The low levels of BeHeH⁶⁺ as an uneven chain

Nuclei 1–3, of charges 2, 4, 1, are fixed on the z axis at 0, 1.5 and 3.75. An electron in ℝ³, at distances r₁, r₂, r₃ from them, has H = −½Δ − 2/r₁ − 4/r₂ − 1/r₃ in atomic units. Which levels lie below −2.645, and in what order?

Bounds are rounded outwards (lower ones down, upper ones up). Gaps come from the printed bounds.

The point group is C∞v, and no two sites are equivalent. Sectors with axial angular momentum 0, 1, 2 are σ, π, δ; π is 2-fold. The second level of σ is called 2σ. One s orbital on each of the 3 sites spans 3×σ, and the 9 p orbitals span 3×σ and 3×π.

The table gives the distances Rᵢⱼ and, from their unrounded values, the potential of the other charges Zⱼ and ⟨H⟩ (rounded up) in each nucleus's own 1s orbital.
site | to 1 | to 2 | to 3 | Σ Zⱼ/Rᵢⱼ | 1s energy
1 | 0 | 1.5 | 3.75 | 2.93 | −4.90
2 | 1.5 | 0 | 2.25 | 1.78 | −9.77
3 | 3.75 | 2.25 | 0 | 2.31 | −2.74

By Birman–Schwinger, the levels below −(2.3)²/2 are as many as the eigenvalues above 2.3 of Σ ZᵢPᵢₙ/n, where Zᵢ is site i's charge and Pᵢₙ projects on its shell n of Sturmians (hydrogen orbitals with exponent 2.3) in the inner product of −½Δ + 2.645. Past shell N, replacing 1/n by 0 can only lower that count, and by 1/(N+1) only raise it. The larger count is finite once 7/(N+1) < 2.3, from N = 3 on. Interval arithmetic gives these numbers of levels in each sector, and of states in all:
N | σ | π | others | states | time
2 | ≥2 | ≥0 | ≥0 | ≥2 | 5 ms
3 | 3–6 | 1–2 | 0 | 5–10 | 10 ms
4 | 3–5 | 1 | 0 | 5–7 | 10 ms
6 | 4 | 1 | 0 | 6 | 20 ms
Once angular momentum 3 has no level, the centrifugal term empties all higher ones. So exactly 6 states, not counting spin, lie below −2.645.

Moving the exponent from 2.3 until a count changes encloses each level E.
level | N=4 (50 ms) | N=8 (70 ms) | N=20 (1.2 s) | functions | last gap/(−E)
1σ | [−10.7, −8.6] | [−9.98, −9.49] | [−9.806, −9.750] | 630 | 0.6%
2σ | [−5.4, −4.5] | [−5.07, −4.89] | [−5.012, −4.997] | 630 | 0.3%
3σ | [−3.76, −3.08] | [−3.55, −3.42] | [−3.498, −3.483] | 630 | 0.4%
4σ | [−3.49, −2.39] | [−3.08, −2.83] | [−2.987, −2.963] | 630 | 0.8%
1π | [−3.76, −3.22] | [−3.619, −3.569] | [−3.6065, −3.6047] | 570 | 0.05%
Of 4 pairs of levels in different sectors, these columns order 2, 4 and 4. N = 20 proves 1σ < 2σ < 1π < 3σ < 4σ. For the ground level, the first table's −9.77 is a better ceiling.

The first excitation, to 2σ, costs between 4.75 and 4.81.

With all lengths times 0.5, N = 20 gives 1σ in [−11.638, −11.621], 2σ in [−6.210, −6.202], 1π in [−4.52599, −4.52556], 3σ in [−4.4682, −4.4594] and 4σ in [−3.0744, −3.0710]. So these levels have the same order at both sizes.